Bazley's bounds for two particles on a 3-sphere, with inverse-quartic repulsion

Two spin-½ fermions on the surface of a 3-sphere in ℝ⁴ have H = −½(∇₁² + ∇₂²) + V, with V = 5/r⁴ along the chord r, for unit radius. E is the lowest level of symmetry ¹Fᵉ, whose states are functions of r times (ζ₁z₂ − ζ₂z₁)(ζ₁² − ζ₂²), with ζ = x + iy.

Bounds are rounded outwards (lower ones down, upper ones up); a tiny safety margin can shift even round values. Gaps come from the printed numbers.

Write the state as f(r) times the free state with orbital momenta 1 and 3. On f, H = 9 + K + V, and means ⟨…⟩ have the weight r⁶(4 − r²)^(5/2) on [0, 2]. Here Krᵏ = ¼k(k + 12) rᵏ − k(k + 5) rᵏ⁻², so Kr² = −14 + 7r². ⟨Krᵏ⟩ = 0 gives ⟨r⁻⁴⟩ = 1/2, ⟨r⁻²⟩ = 3/5, ⟨r²⟩ = 2, ⟨r⁴⟩ = 9/2, ⟨r⁶⟩ = 11 and ⟨r⁸⟩ = 143/5.

K has eigenfunctions f₀ = 1 and f₁ = 1 − (1/2)r², at 0 and 7, and ⟨f₁²⟩ = ⟨1 − r² + (1/4)r⁴⟩ = 1 − 2 + 9/8 = 1/8. If P projects on the first n, Schwarz's inequality gives Bazley's V ≥ P(PV⁻¹P)⁻¹P. K plus this smaller operator is an n × n matrix with all other levels untouched, so its levels are lower bounds. V⁻¹ = r⁴/5 needs
⟨f₀|r⁴|f₀⟩ = ⟨r⁴⟩ = 9/2
⟨f₀|r⁴|f₁⟩ = ⟨r⁴ − (1/2)r⁶⟩ = 9/2 − 11/2 = −1
⟨f₁|r⁴|f₁⟩ = ⟨r⁴ − r⁶ + (1/4)r⁸⟩ = 9/2 − 11 + 143/20 = 13/20.
Normalized, V⁻¹ ≈ [[0.9000, −0.5657], [−0.5657, 1.040]], which is inverted before rounding.
n = 1 gives the level 5/(9/2) ≈ 1.111 < 7, so E − 9 ≥ 1.111.
For n = 2, inverting and adding K gives [[1.68831, 0.91832], [0.91832, 8.46104]], with lowest eigenvalue 5.074675 − √(3.386365² + 0.91832²) ≈ 1.566 < 16, so E − 9 ≥ 1.566.

From above, ⟨1/r⁴ − (1/2)/r²⟩ = 1/2 − 3/10 = 1/5 and ⟨1/r⁴ − 1/r² + 1/4⟩ = 1/2 − 3/5 + 1/4 = 3/20 give the Ritz matrix [[2.500, 2.828], [2.828, 13.000]], with lowest eigenvalue 7.75 − √(5.25² + 2.828²) ≈ 1.787. Here are the bounds on E − 9, with gaps relative to V's shift of this level, about 1.72.
n | lower | upper | gap
1 | 1.111 | 2.501 | 81%
2 | 1.566 | 1.787 | 13%
4 | 1.7093 | 1.7189 | 0.56%
8 | 1.71736 | 1.71756 | 0.012%
16 | 1.7174143 | 1.7174161 | 0.00010%
32 | 1.7174158207 | 1.7174158225 | 1.0×10⁻⁷%
Altogether 10.7174158207 ≤ E ≤ 10.7174158225.